Raising a lower bound a few operators at a time: two empty orbitals and one lone pair of thymine with its C5–O6 bond stretched to 3.15 Å

Thymine (C₅H₆N₂O₂, SMILES Cc1c[nH]c(=O)[nH]c1=O, with its heavy atoms numbered from the left), with its C5–O6 bond stretched from 1.21 to 3.15 Å. Its heavy atoms lie in the xy plane. We keep 2 electrons in 3 localized RHF/6-31G orbitals, and freeze the other 64. Filled in the mean field: 1 = sp(C5). Empty: 2 = pz(C5), 3 = p(O6).

Let a_p and b_p remove an up and a down electron from orbital p, and E_pq = a_p†a_q + b_p†b_q. Then H = Σ h_pq E_pq + ½ Σ (pq|rs) (E_pq E_rs − δ_qr E_ps) is defined by these rounded integrals, with h_pq = h_qp and (pq|rs) = (qp|rs) = (rs|pq). Any others are set to zero. That can drop small repulsion integrals, apart from their mean field, which we add to h. With that and the rounding, this H is only a model of the active space. Energies are in millihartree.
h11 = −1098, h22 = −712, h33 = −361, h13 = −50
(11|11) = 650, (11|22) = 497, (11|33) = 215, (22|22) = 529, (22|33) = 166, (33|33) = 791
(12|12) = 62, (13|13) = 11
(11|13) = 50, (22|13) = 40, (33|13) = −51
(12|23) = 7

E₀ is the lowest energy of this finite-basis H for N↑ = 1 up and N↓ = 1 down electrons. Write u_p = a_p†a_p and d_p = b_p†b_p for the occupations. ⟨H⟩ is linear in the moments, the expectation values of normal-ordered products, which make up the reduced density matrices (RDMs). As H is real, we can take the state to be real, so that a product and its adjoint have the same moment. We also average every state over exchanging up and down, so that ⟨d1⟩ = ⟨u1⟩ and so on. Minimizing ⟨H⟩ over all values of the moments that meet a chosen set of necessary conditions is a semidefinite program, and gives a lower bound (the variational 2-RDM method, or bootstrap).

The N-representability conditions that we impose are:
- Sum rules: ⟨(N↑ − 1)X⟩ = ⟨(N↓ − 1)X⟩ = 0, where X is 1, a_p†a_q or b_p†b_q.
- Box bounds: a product of occupations has a moment between 0 and 1, and any other moment is within ±0.5.
- ⟨A†A⟩ ≥ 0 for each single operator A that is a product of one or two creators or annihilators.
- The square O†O has ⟨O†O⟩ ≥ 0 for every real combination O of the operators in a chosen basis, so that their moment matrix ⟨A†B⟩ is positive semidefinite. It has a block for each way of changing N↑ and N↓, up to exchanging them: a†a (with b†b and 1), a†b, aa, ba, a†a†, a†b†, a and a†. Complete blocks give the P (pair), Q (hole pair) and G (particle–hole) conditions. With only two electrons, P alone would already be exact.

This H is small enough to diagonalize, so we do that first. To make a trial state, we take the main kets of the exact lowest state, and optimize and round their amplitudes. This trial state, which we don't normalize, gives an upper bound. In its kets, pq creates the singlet pair a_p†b_q† + a_q†b_p†, and pp creates a_p†b_p†.
ψ = 200|11⟩ − 19|22⟩ − |33⟩
Its energy is U ≈ −1551.921, and its correlation energy, counted from its first ket, is 5.9. The orbitals hold 1.98, 0.02 and 0.00 electrons. By the gap we mean U minus the lower bound, and by a gain or loss a rise or fall of the lower bound. We also solve with complete blocks beforehand, and use that bound and E₀ to judge our progress and decide when to stop.

We start with an empty basis. The bound is then −1942.

At each step we look for single operators or small groups that would rule out the current minimizer, and shortlist them, mainly by cheap estimates that use ψ. We try each candidate by solving again, and keep the one that raises the bound most per operator. Those that we show or work through are picked afterwards: the winner, and a sample that favours large gains and violations. Choices are made before rounding, and ties or very near ties are broken arbitrarily. Gains, losses and computed bounds follow from the rounded gaps, so a very small gain or loss shows as zero. Moments, matrix entries, weights and other diagnostics are each rounded from unrounded values, so they can disagree in the last digits, or show as zero when small. Numbers are computed in floating point unless they are called proved. Proved bounds are rounded outwards, and the windows between them come from the printed numbers, as do percentages. By the minimizer we mean the optimal moments, taken near their analytic centre if they aren't unique.

The dual solution is a certificate: it writes ⟨H⟩ as the bound plus nonnegative terms, such as weighted squares. A term's slack is its value in ψ, so the slacks add up to the gap and show where the bound, or ψ, falls short. In a tight certificate, an operator's square can therefore have a large weight only if the operator nearly annihilates ψ. A certificate's split into squares isn't unique, so squares that we quote in different places can come from different splits.

Step 1. The gap is 390. We try 22 candidates, and show 9.
(a) The minimizer has ⟨d3a1†a3⟩ = 0.5 (0.00 in ψ; coefficient −204 in ⟨H⟩, counting every term with this moment), ⟨u3⟩ = 0 and ⟨u1u3⟩ = 0. For O = a1†a3 − d3,
⟨O†O⟩ = [⟨u3⟩ − ⟨u1u3⟩] + ⟨u3⟩ − 2⟨d3a1†a3⟩ = 0.00 + 0.00 − 1.00 = −1.00, against less than 0.01 in ψ.
Adding a1†a3 and d3 would constrain ⟨d3a1†a3⟩, whose box-bound term has slack 189. They gain 202.
(b) The minimizer has ⟨u1d3⟩ = 0 and ⟨u3d3⟩ = 0. For O = a1†b3 + a3†b3,
⟨O†O⟩ = [⟨u3⟩ − ⟨u1d3⟩] + [⟨u3⟩ − ⟨u3d3⟩] − 2⟨d3a1†a3⟩ = 0.00 + 0.00 − 1.00 = −1.00, against less than 0.01 in ψ.
Adding a1†b3 and a3†b3 would constrain ⟨d3a1†a3⟩, whose box-bound term has slack 189. They gain 202.
(c) The minimizer has ⟨a1†a3⟩ = 0.5 (0.00 in ψ; coefficient −200 in ⟨H⟩), ⟨d1a1†a3⟩ = −0.5 (0.00 in ψ; coefficient 200 in ⟨H⟩), ⟨u1⟩ = 1 and ⟨u1d1⟩ = 1. For O = a1†b1† + a3†b1†,
⟨O†O⟩ = [1 − 2⟨u1⟩ + ⟨u1d1⟩] + [1 − ⟨u1⟩ − ⟨u3⟩ + ⟨u1d3⟩] + 2[⟨d1a1†a3⟩ − ⟨a1†a3⟩] = 0.00 + 0.00 − 2.00 = −2.00, against 0.02 in ψ.
Adding a1†b1† and a3†b1† would constrain ⟨a1†a3⟩ and ⟨d1a1†a3⟩, whose box-bound terms have slack 13 + 13 = 26. They gain 40.
Gains from other candidates: u3 and b1†b3 → 202; a1†b1 and a1†b3 → 40; a1†b1, a1†b3 and a3†b3 → 233; b3a1 and b3a3 → 202; b1a3 and b3a3 → 202; a1†b2† and a2†b1† → 62.
We keep a1†a3 and d3. Since a1†a3 takes an electron from the nearly empty p(O6), it nearly annihilates ψ, and its square averages to about 0 there. The new certificate has a1†a3 in the square of a1†a3 − 0.97 d3, with weight 209.

Step 2. The gap is 188.1. We try 22 candidates, and show 7.
Terms with most slack, taking at most one from each block: 124(0.5 + ⟨a1†b2†b1a2⟩) has 62; 124(0.5 + ⟨a1†b1†b2a2⟩) has 50; 40(0.5 − ⟨d2a1†a3⟩) has 20.
(a) The minimizer has ⟨d2a1†a3⟩ = 0.5 (0.00 in ψ; coefficient 160 in ⟨H⟩), ⟨a1†b3†b2a2⟩ = −0.5 (0.00 in ψ; coefficient 28 in ⟨H⟩), ⟨a1†b1†b2a2⟩ = −0.5 (−0.09 in ψ; coefficient 124 in ⟨H⟩), ⟨u1⟩ = 1, ⟨u2⟩ = 0, ⟨u1d2⟩ = 0 and ⟨u2d3⟩ = 0. For O = a1†b2 + a3†b2 − 0.6 a2†b1,
⟨O†O⟩ = [⟨u2⟩ − ⟨u1d2⟩] + [⟨u2⟩ − ⟨u2d3⟩] + 0.36[⟨u1⟩ − ⟨u1d2⟩] − 2⟨d2a1†a3⟩ + 1.2⟨a1†b1†b2a2⟩ + 1.2⟨a1†b3†b2a2⟩ = 0.00 + 0.00 + 0.36 − 1.00 − 0.60 − 0.60 = −1.84, against 0.26 in ψ.
Adding a1†b2, a2†b1 and a3†b2 would constrain ⟨a1†b1†b2a2⟩, ⟨d2a1†a3⟩ and ⟨a1†b3†b2a2⟩, whose box-bound terms have slack 50 + 20 + 14 = 84. They gain 87.8.
(b) The minimizer has ⟨u3⟩ = 0 and ⟨u1u3⟩ = 0. For O = u2 − 0.9 b1†b3 − 0.3 b3†b1,
⟨O†O⟩ = ⟨u2⟩ + 0.81[⟨u3⟩ − ⟨u1u3⟩] + 0.09[⟨u1⟩ − ⟨u1u3⟩] − 2.4⟨d2a1†a3⟩ = 0.00 + 0.00 + 0.09 − 1.20 = −1.11, against 0.10 in ψ.
Adding u2, b1†b3 and b3†b1 would constrain ⟨d2a1†a3⟩, ⟨a1†b3†b1a3⟩ and ⟨a1†b1†b3a3⟩, whose box-bound terms have slack 20 + 11 + 11 = 42. They gain 41.4, and separately they gain 0.0, 11.0 and 10.8.
Gains from other candidates: a1†a2 and b1†b2 → 62.0; d1 → 0.0; d2 → 20.0; b2a1 and b1a2 → 62.0; a1†b2† and a2†b1† → 62.0.
We keep a1†a2 and b1†b2. Since a1†a2 takes an electron from the nearly empty pz(C5), it nearly annihilates ψ, and its square averages to only 0.0089 there. The new certificate has a1†a2 in the square of a1†a2 + 0.83 b1†b2, with weight 75, and its cross terms with a1†a2 supply all of the coefficient 124 of ⟨a1†b2†b1a2⟩ in ⟨H⟩.

Step 3. The gap is 126.1. We try 22 candidates, and show 13.
Terms with most slack: 124(0.5 + ⟨a1†b1†b2a2⟩) has 50; 40(0.5 − ⟨d2a1†a3⟩) has 20; 28(0.5 + ⟨a1†b3†b2a2⟩) has 14.
(a) The minimizer has ⟨d2a1†a3⟩ = 0.5 (0.00 in ψ; coefficient 160 in ⟨H⟩), ⟨a1†b3†b2a2⟩ = −0.5 (0.00 in ψ; coefficient 28 in ⟨H⟩), ⟨a1†b1†b2a2⟩ = −0.5 (−0.09 in ψ; coefficient 124 in ⟨H⟩), ⟨u1⟩ = 1, ⟨u2⟩ = 0, ⟨u1d2⟩ = 0 and ⟨u2d3⟩ = 0. For O = a1†b2 + a3†b2 − 0.6 a2†b1,
⟨O†O⟩ = [⟨u2⟩ − ⟨u1d2⟩] + [⟨u2⟩ − ⟨u2d3⟩] + 0.36[⟨u1⟩ − ⟨u1d2⟩] − 2⟨d2a1†a3⟩ + 1.2⟨a1†b1†b2a2⟩ + 1.2⟨a1†b3†b2a2⟩ = 0.00 + 0.00 + 0.36 − 1.00 − 0.60 − 0.60 = −1.84, against 0.26 in ψ.
Adding a1†b2, a2†b1 and a3†b2 would constrain ⟨a1†b1†b2a2⟩, ⟨d2a1†a3⟩ and ⟨a1†b3†b2a2⟩, whose box-bound terms have slack 50 + 20 + 14 = 84. They gain 86.0.
(b) The minimizer has ⟨a1†b2†b3a2⟩ = −0.5 (0.00 in ψ; coefficient 28 in ⟨H⟩), ⟨u1u2⟩ = 0 and ⟨u2u3⟩ = 0. For O = a1†a2 + b3†b2,
⟨O†O⟩ = [⟨u2⟩ − ⟨u1u2⟩] + [⟨u2⟩ − ⟨u2u3⟩] + 2⟨a1†b2†b3a2⟩ = 0.00 + 0.00 − 1.00 = −1.00, against 0.02 in ψ.
Adding b3†b2 would constrain ⟨a1†b2†b3a2⟩, whose box-bound term has slack 14. It gains 14.0.
(c) For O = b1†b2 + 0.4 a2†a1,
⟨O†O⟩ = [⟨u2⟩ − ⟨u1u2⟩] + 0.16[⟨u1⟩ − ⟨u1u2⟩] + 0.8⟨a1†b1†b2a2⟩ = 0.00 + 0.16 − 0.40 = −0.24, against 0.092 in ψ.
Adding a2†a1 would constrain ⟨a1†b1†b2a2⟩, whose box-bound term has slack 50. It gains 53.8.
Gains from other candidates: the constant → 0.0; u2, b1†b3 and b3†b1 → 41.4; a2†a3 → 14.0; a3†a2 → 14.0; d1 → 0.0; b1†b3 → 11.0; b2†b1 → 53.8; b2†b3 → 14.0; b1a1 and b2a2 → 54.8; a1†b1†, a1†b3† and a2†b2† → 84.1.
We keep a2†a1, which moves an electron from sp(C5) to pz(C5). To see why b1†b2 and a2†a1 go together, note that b1†b2|22⟩ = a2†a1|11⟩. These kets have amplitudes −19 and 200 in ψ, so they cancel in b1†b2 + 0.095 a2†a1. Its square averages to 0 in ψ, against 0.0089 for b1†b2 alone. The new certificate has a2†a1 in the square of b1†b2 + 0.13 a1†a2 + 0.13 a2†a1, with weight 466, and its cross terms with a2†a1 supply all of the coefficient 124 of ⟨a1†b1†b2a2⟩ in ⟨H⟩.

Step 4. The gap is 72.3. We try 22 candidates, and show 10.
(a) The minimizer has ⟨a1†b3†b2a2⟩ = −0.5 (0.00 in ψ; coefficient 28 in ⟨H⟩), ⟨u2⟩ = 0.02, ⟨u3⟩ = 0, ⟨u1u2⟩ = 0 and ⟨u2u3⟩ = 0. For O = a1†a2 + b2†b3,
⟨O†O⟩ = [⟨u2⟩ − ⟨u1u2⟩] + [⟨u3⟩ − ⟨u2u3⟩] + 2⟨a1†b3†b2a2⟩ = 0.02 + 0.00 − 1.00 = −0.98, against 0.01 in ψ.
Adding b2†b3 would constrain ⟨a1†b3†b2a2⟩ and ⟨a1†b2†b3a2⟩, whose box-bound terms have slack 14 + 14 = 28. It gains 28.0.
(b) The minimizer has ⟨d2a1†a3⟩ = 0.5 (0.00 in ψ; coefficient 160 in ⟨H⟩), ⟨u1⟩ = 0.98, ⟨u1d2⟩ = 0.02, ⟨u2d3⟩ = 0 and ⟨a1†b1†b2a2⟩ = −0.13. For O = a3†b2 + 0.9 a1†b2 − 0.4 a2†b1,
⟨O†O⟩ = [⟨u2⟩ − ⟨u2d3⟩] + 0.81[⟨u2⟩ − ⟨u1d2⟩] + 0.16[⟨u1⟩ − ⟨u1d2⟩] − 1.8⟨d2a1†a3⟩ + 0.8⟨a1†b3†b2a2⟩ + 0.72⟨a1†b1†b2a2⟩ = 0.02 + 0.00 + 0.15 − 0.90 − 0.40 − 0.09 = −1.22, against 0.11 in ψ.
Adding a1†b2, a2†b1 and a3†b2 would constrain ⟨d2a1†a3⟩ and ⟨a1†b3†b2a2⟩, whose box-bound terms have slack 20 + 14 = 34. They gain 33.8.
(c) The minimizer has ⟨a1†b2†b3a2⟩ = −0.5 (0.00 in ψ; coefficient 28 in ⟨H⟩). For O = a1†a2 + b3†b2,
⟨O†O⟩ = [⟨u2⟩ − ⟨u1u2⟩] + [⟨u2⟩ − ⟨u2u3⟩] + 2⟨a1†b2†b3a2⟩ = 0.02 + 0.02 − 1.00 = −0.96, against 0.02 in ψ.
Adding b3†b2 would constrain ⟨a1†b3†b2a2⟩ and ⟨a1†b2†b3a2⟩, whose box-bound terms have slack 14 + 14 = 28. It gains 27.6.
Gains from other candidates: a2†a3 → 14.0; a3†a1, b1†b3 and d2 → 41.4; b3†b1 → 10.8; a1†b3 and a2†b2 → 14.0; b2a1 and b2a3 → 20.0; b1a2 and b3a2 → 20.0; a1†b1†, a1†b3† and a3†b1† → 30.6.
We keep b2†b3, which moves an electron from p(O6) to pz(C5). The new certificate has b2†b3 in the square of b1†b2 + 0.37 b2†b3 + 0.13 a1†a2 + 0.13 a2†a1, with weight 283, and its cross terms with b2†b3 supply all of the coefficient 28 of ⟨a1†b3†b2a2⟩ in ⟨H⟩.

Step 5. The gap is 44.3. We try 22 candidates, and show 10.
(a) The minimizer has ⟨d2a1†a3⟩ = 0.5 (0.00 in ψ; coefficient 160 in ⟨H⟩), ⟨u2⟩ = 0.02, ⟨u1d2⟩ = 0.02 and ⟨u2d3⟩ = 0. For O = a1†b2 + a3†b2,
⟨O†O⟩ = [⟨u2⟩ − ⟨u1d2⟩] + [⟨u2⟩ − ⟨u2d3⟩] − 2⟨d2a1†a3⟩ = 0.00 + 0.02 − 1.00 = −0.98, against 0.02 in ψ.
Adding a1†b2 and a3†b2 would constrain ⟨d2a1†a3⟩, whose box-bound term has slack 20.0. They gain 19.9.
(b) The minimizer has ⟨u3⟩ = 0 and ⟨u1u3⟩ = 0. For O = a1†a3 − d2,
⟨O†O⟩ = [⟨u3⟩ − ⟨u1u3⟩] + ⟨u2⟩ − 2⟨d2a1†a3⟩ = 0.00 + 0.02 − 1.00 = −0.98, against 0.01 in ψ.
Adding d2 would constrain ⟨d2a1†a3⟩, whose box-bound term has slack 20.0. It gains 20.0.
Gains from other candidates: u1 → 0.0; a3†a1, b1†b3 and d2 → 41.3; b1†b3 → 11.0; b3†b1 → 10.7; a1†b1 and a3†b3 → 11.0; a1†b3 and a3†b1 → 10.7; b1a2 and b3a2 → 19.9; a1†b3† and a3†b1† → 10.6.
We keep d2, which counts the down electrons in pz(C5).

Step 6. The gap is 24.34. We try 22 candidates, and show 8.
Terms with most slack: 22(0.5 + ⟨a1†b3†b1a3⟩) has 11; 22(0.5 + ⟨a1†b1†b3a3⟩) has 11.
(a) The minimizer has ⟨a1†b3†b1a3⟩ = −0.5 (0.00 in ψ; coefficient 22 in ⟨H⟩), ⟨u1⟩ = 0.98, ⟨u3⟩ = 0.00 and ⟨u1d3⟩ = 0.00. For O = a1†b3† + a3†b1†,
⟨O†O⟩ = 2[1 − ⟨u1⟩ − ⟨u3⟩ + ⟨u1d3⟩] + 2⟨a1†b3†b1a3⟩ = 0.04 − 1.00 = −0.96, against 0.02 in ψ.
Adding a1†b3† and a3†b1† would constrain ⟨a1†b3†b1a3⟩, whose box-bound term has slack 11.0. They gain 10.59.
(b) For O = b3a1 + b1a3,
⟨O†O⟩ = 2⟨u1d3⟩ + 2⟨a1†b3†b1a3⟩ = 0.00 − 1.00 = −1.00, against 0 in ψ.
Adding b3a1 and b1a3 would constrain ⟨a1†b3†b1a3⟩, whose box-bound term has slack 11.0. They gain 11.00.
(c) The minimizer has ⟨u1u3⟩ = 0. For O = a1†a3 + b1†b3,
⟨O†O⟩ = 2[⟨u3⟩ − ⟨u1u3⟩] + 2⟨a1†b3†b1a3⟩ = 0.00 − 1.00 = −1.00, against less than 0.01 in ψ.
Adding b1†b3 would constrain ⟨a1†b3†b1a3⟩, whose box-bound term has slack 11.0. It gains 11.00.
Gains from other candidates: b3†b1 → 10.35; a1†b1 and a3†b3 → 10.97; a1†b2 and a2†b1 → 2.32; a1†b3 and a3†b1 → 10.68; b1a1 and b2a2 → 2.32.
We keep b1†b3, which moves an electron from p(O6) to sp(C5).

Step 7. The gap is 13.34. We try 19 candidates, and show 8.
(a) The minimizer has ⟨a1†b1†b3a3⟩ = −0.5 (0.00 in ψ; coefficient 22 in ⟨H⟩), ⟨u1d1⟩ = 0.96 and ⟨u3d3⟩ = 0. For O = b3a3 + 0.4 b1a1,
⟨O†O⟩ = ⟨u3d3⟩ + 0.16⟨u1d1⟩ + 0.8⟨a1†b1†b3a3⟩ = 0.00 + 0.15 − 0.40 = −0.25, against 0.15 in ψ.
Adding b1a1 and b3a3 would constrain ⟨a1†b1†b3a3⟩, whose box-bound term has slack 10.9. They gain 10.89.
(b) The minimizer has ⟨u1⟩ = 0.98, ⟨u3⟩ = 0.00 and ⟨u1u3⟩ = 0. For O = a1†a3 + 0.4 b3†b1,
⟨O†O⟩ = [⟨u3⟩ − ⟨u1u3⟩] + 0.16[⟨u1⟩ − ⟨u1u3⟩] + 0.8⟨a1†b1†b3a3⟩ = 0.00 + 0.16 − 0.40 = −0.24, against 0.15 in ψ.
Adding b3†b1 would constrain ⟨a1†b1†b3a3⟩, whose box-bound term has slack 10.9. It gains 10.35.
(c) For O = b1†b3 + 0.4 a3†a1,
⟨O†O⟩ = [⟨u3⟩ − ⟨u1u3⟩] + 0.16[⟨u1⟩ − ⟨u1u3⟩] + 0.8⟨a1†b1†b3a3⟩ = 0.00 + 0.16 − 0.40 = −0.24, against 0.15 in ψ.
Adding a3†a1 would constrain ⟨a1†b1†b3a3⟩, whose box-bound term has slack 10.9. It gains 10.34.
Gains from other candidates: a1†b2 and a2†b1 → 2.32; a1†b3 and a3†b1 → 10.68; b1a1 and b2a2 → 2.32; a1†b1† and a2†b2† → 2.25; a1†b1† and a3†b3† → 10.33.
We keep b3†b1, which moves an electron from sp(C5) to p(O6).

If a square averages to −v at the minimizer, forcing it up to zero should raise the bound by about kv²/2, where k is its stiffness. A new operator often gains more than that, since it allows other squares too. One extra solve gives the stiffness of every square: 1/k = gᵀ(∇²Φ)⁻¹g, where g is the gradient of that average with respect to the independent moments, and Φ = −μ Σ log det is the interior-point solver's barrier, summed over the blocks and scalar inequalities, at the central path's point with μ = gap/200. These estimates can be a poor guide, so we leave them out at steps where box bounds account for much of the gap, and out of a step's table, or its set of worked examples, if that has an estimate far above the gap.

Step 8. The gap is 2.989. We try 22 candidates, and show 10.
Terms with most slack: the square of b1†b2 + 0.23 b2†b3 + 0.13 a1†a2 + 0.13 a2†a1 with weight 466 has 0.7; 69⟨u2d2⟩ has 0.6; the square of b2a2 with weight 69 has 0.6.
(a) The minimizer has ⟨u2d2⟩ = 0 (0.009 in ψ), ⟨a1†b1†b2a2⟩ = −0.129 (−0.094 in ψ; coefficient 124 in ⟨H⟩) and ⟨u1d1⟩ = 0.96. For O = b2a2 + 0.1 b1a1,
⟨O†O⟩ = ⟨u2d2⟩ + 0.01⟨u1d1⟩ + 0.2⟨a1†b1†b2a2⟩ = 0.0000 + 0.0096 − 0.0258 = −0.0162, against less than 0.0001 in ψ.
Adding b1a1 and b2a2 would give the enlarged matrix the lowest eigenvalue −0.017, whose eigenvector's square has stiffness 12000, which suggests a gain of 1.7. They gain 2.171.
(b) The minimizer has ⟨d1a1†a3⟩ = −0.06 (0.00 in ψ; coefficient 200 in ⟨H⟩), ⟨u1d3⟩ = 0.00 and ⟨a1†b3†b2a2⟩ = 0.000. For O = b2a2 + 0.4 b1a3 + 0.2 b1a1,
⟨O†O⟩ = ⟨u2d2⟩ + 0.16⟨u1d3⟩ + 0.04⟨u1d1⟩ + 0.8⟨a1†b3†b2a2⟩ + 0.4⟨a1†b1†b2a2⟩ + 0.16⟨d1a1†a3⟩ = 0.000 + 0.000 + 0.038 + 0.000 − 0.052 − 0.010 = −0.024, against 0.011 in ψ.
Adding b1a1, b2a2 and b1a3 would give eigenvalue −0.021 and stiffness 520, so we expect 0.11. They gain 2.234.
Gains from other candidates: the constant → 0.387; a2†a3 → 0.000; b2†b1 → 0.389; a1†b2 and a2†b1 → 2.164; a1†b2, a2†b1 and a2†b3 → 2.170; b1a1 and b3a3 → 0.546; b1a3 and b3a3 → 0.432; a1†b1† and a2†b2† → 1.416.
We keep b1a1 and b2a2. Note that b2a2|22⟩ = b1a1|11⟩. These kets have amplitudes −19 and 200 in ψ, so they cancel in b2a2 + 0.095 b1a1. Its square averages to 0 in ψ, against 0.0089 for b2a2 alone. The new certificate has b1a1 in the square of b2a2 + 0.09 b1a1, with weight 183, and its cross terms with b1a1 supply 33 of the coefficient 124 of ⟨a1†b1†b2a2⟩ in ⟨H⟩.

Step 9. The gap is 0.818. We try 22 candidates, and show 7.
Slack in each block or other part of the certificate, leaving out any that rounds to zero: box bounds 0.01, single operators 0.02, a†a 0.79.
Terms with most slack: the square of a1†a3 + 0.1 d3 + 0.08 b3†b1 − 0.06 d2 + … with weight 129 has 0.66.
(a) The minimizer has ⟨a1†b2†b1a2⟩ = −0.0031 (0.0000 in ψ; coefficient 124 in ⟨H⟩), ⟨u1⟩ = 0.99, ⟨u2⟩ = 0.0092, ⟨u1u2⟩ = 0 and ⟨a1†b1†b2a2⟩ = −0.089. For O = a1†a2 + b1†b2 + 0.1 a2†a1 + 0.1 b2†b1,
⟨O†O⟩ = 2[⟨u2⟩ − ⟨u1u2⟩] + 0.02[⟨u1⟩ − ⟨u1u2⟩] + 2.02⟨a1†b2†b1a2⟩ + 0.4⟨a1†b1†b2a2⟩ = 0.0184 + 0.0198 − 0.0063 − 0.0356 = −0.0037, against 0.00005 in ψ.
Adding b2†b1 would give eigenvalue −0.0031 and stiffness 70000, so we expect 0.34. It gains 0.433.
(b) The minimizer has ⟨a1†b1†b3a3⟩ = −0.069 (0.00 in ψ; coefficient 22 in ⟨H⟩), ⟨u1d1⟩ = 0.98, ⟨u2d2⟩ = 0.008, ⟨u3d3⟩ = 0 and ⟨a2†b2†b3a3⟩ = 0. For O = b3a3 + 0.7 b2a2 + 0.1 b1a1,
⟨O†O⟩ = ⟨u3d3⟩ + 0.49⟨u2d2⟩ + 0.01⟨u1d1⟩ + 1.4⟨a2†b2†b3a3⟩ + 0.2⟨a1†b1†b3a3⟩ + 0.14⟨a1†b1†b2a2⟩ = 0.0000 + 0.0039 + 0.0098 + 0.0000 − 0.0138 − 0.0125 = −0.0126, against 0.0008 in ψ.
Adding b3a3 would give eigenvalue −0.0090 and stiffness 0.039, so we expect less than 0.001. It gains 0.689.
Gains from other candidates: a3†a2 → 0.149; d1 → 0.491; b3†b2 → 0.136; b1a3 → 0.063; a1†b1†, a2†b2† and a3†b1† → 0.095.
We keep b3a3, which takes a pair from p(O6).

With 12 operators added, the bound is −1552.050 and the gap is 0.129. We stop here, because little is left to gain in this way.

To judge what completing one block would gain, we can add up kv²/2 over the negative eigenvectors that it would have at the last minimizer:
block | lowest eigenvalue | Σ kv²/2 | gain
a†a | −0.0016 | 0.024 | 0.121
a†b | −0.0020 | 0.003 | 0.124
aa | 0 | 0 | 0.000
ba | −0.0022 | 0.002 | 0.124
a†a† | 0 | 0 | 0.000
a†b† | −0.0013 | 0.11 | 0.068
Completing every block, which gives all of P, Q and G, would leave a gap of 0.005. Adding the T1 and T2 conditions as well, ⟨O†O + OO†⟩ ≥ 0 for every cubic O, would leave 0.005.

A cheaper search takes the candidate with the highest score per operator at each step, without trying the others. Let −v be the lowest eigenvalue that the candidate's block would have at the minimizer, and s the average in ψ of that eigenvector's square. From the same start, each score picks up to 12 operators, and stops sooner if it finds no candidate that fits. These are its picks, and the gap after each:
By the violation v: a1†b1†, a1†b3† and a3†b1† → 339; a2†b2† → 269.1; a3†b3† → 259.6; a1†b2†, a2†b1†, a2†b3† and a3†b2† → 78.6; b2a2 and b3a3 → 76.5; b3a1 → 3.00.
By the relative violation v/(v + s): a1†b1 and a2†b2 → 328; a3†b3 → 317; a1†b3 → 81.1; a3†b1 → 70.2; b3a1 and b1a3 → 70.2; b2a2 → 56.2; b3a3 → 56.2; b1a1 → 0.005.
By their product v²/(v + s): a1†b1†, a1†b3† and a3†b1† → 339; a2†b2† → 269.1; a3†b3† → 259.6; b2a1, b1a2 and b3a2 → 5.17; b2a2 and b3a3 → 3.28; b3a1 → 0.336; b1a1 → 0.206.
The search above left 0.129 after 12 operators.

For a proof in whole numbers, we take the conditions that we chose, and leave out operators or split blocks wherever that loses little. We then search for whole numbers near their sum-of-squares certificate for 100⟨H⟩, by lattice reduction and simulated annealing, having found nothing good enough for 40⟨H⟩. Each Gram matrix Z below is given by its lower triangle. It is positive semidefinite, since in Gaussian elimination every pivot is positive, and so Σ Z_AB ⟨A†B⟩ ≥ 0.

b1†b2: 45972
b2†b3: 14438 8572
a1†a2: 6200 1400 934
a2†a1: 4409 1400 592 423
Pivots: 45972, 4038, 24, 0.08

a1†a3: 33518
d3: −20200 17388
b1†b3: 1100 −722 533
d2: −2000 1056 −52 149
b3†b1: 96 0 0 −7 1
Pivots: 33518, 5214, 496, 25, 0.06

b3a3: 101650
b2a2: 0 18651
b1a1: 1004 1791 182
Pivots: 101650, 18651, 0.10

Sum rules: (N↑ − 1)(−155206 − 115651 u1 + 13318 a1†a3 − 150129 u2 − 210174 u3 + 64818 d1 + 20000 b1†b3 + 34249 d2 − 22739 d3)
Subtract the averages of all these from 100⟨H⟩. For example, these coefficients of 100⟨H⟩ split as follows:
⟨a1†a3⟩: −20000 = −20000 (sum rules)
⟨d1a1†a3⟩: 20000 = 20000 (sum rules)
⟨u2a1†a3⟩: 13200 = −118 (a†a) + 13318 (sum rules)
⟨a1†b2†b1a2⟩: 12400 = 12400 (a†a)
⟨a1†b1†b2a2⟩: 12400 = 8818 (a†a) + 3582 (ba)
⟨a1†b1†b3a3⟩: 2200 = 192 (a†a) + 2008 (ba)
The remainder is −155206 + 256⟨u3⟩ + 400109⟨u1u2⟩ + 400677⟨u1u3⟩ + 333⟨u1d2⟩ + 921⟨u1d3⟩ + 399963⟨u2u3⟩ + 21690⟨u2d3⟩ + 189⟨u3d3⟩, which by the box bounds is at least −155206.
So E₀ ≥ −155206/100. The computed bound was −1552.050, so this shorter proof gives up 0.010.

With the trial state, we have proved −1552.060 ≤ E₀ ≤ −1551.920, a window of 0.140, or 2.4% of ψ's correlation energy. Our earlier diagonalization gave E₀ ≈ −1551.926, so the lower bound is off by 0.134 and the upper by 0.006.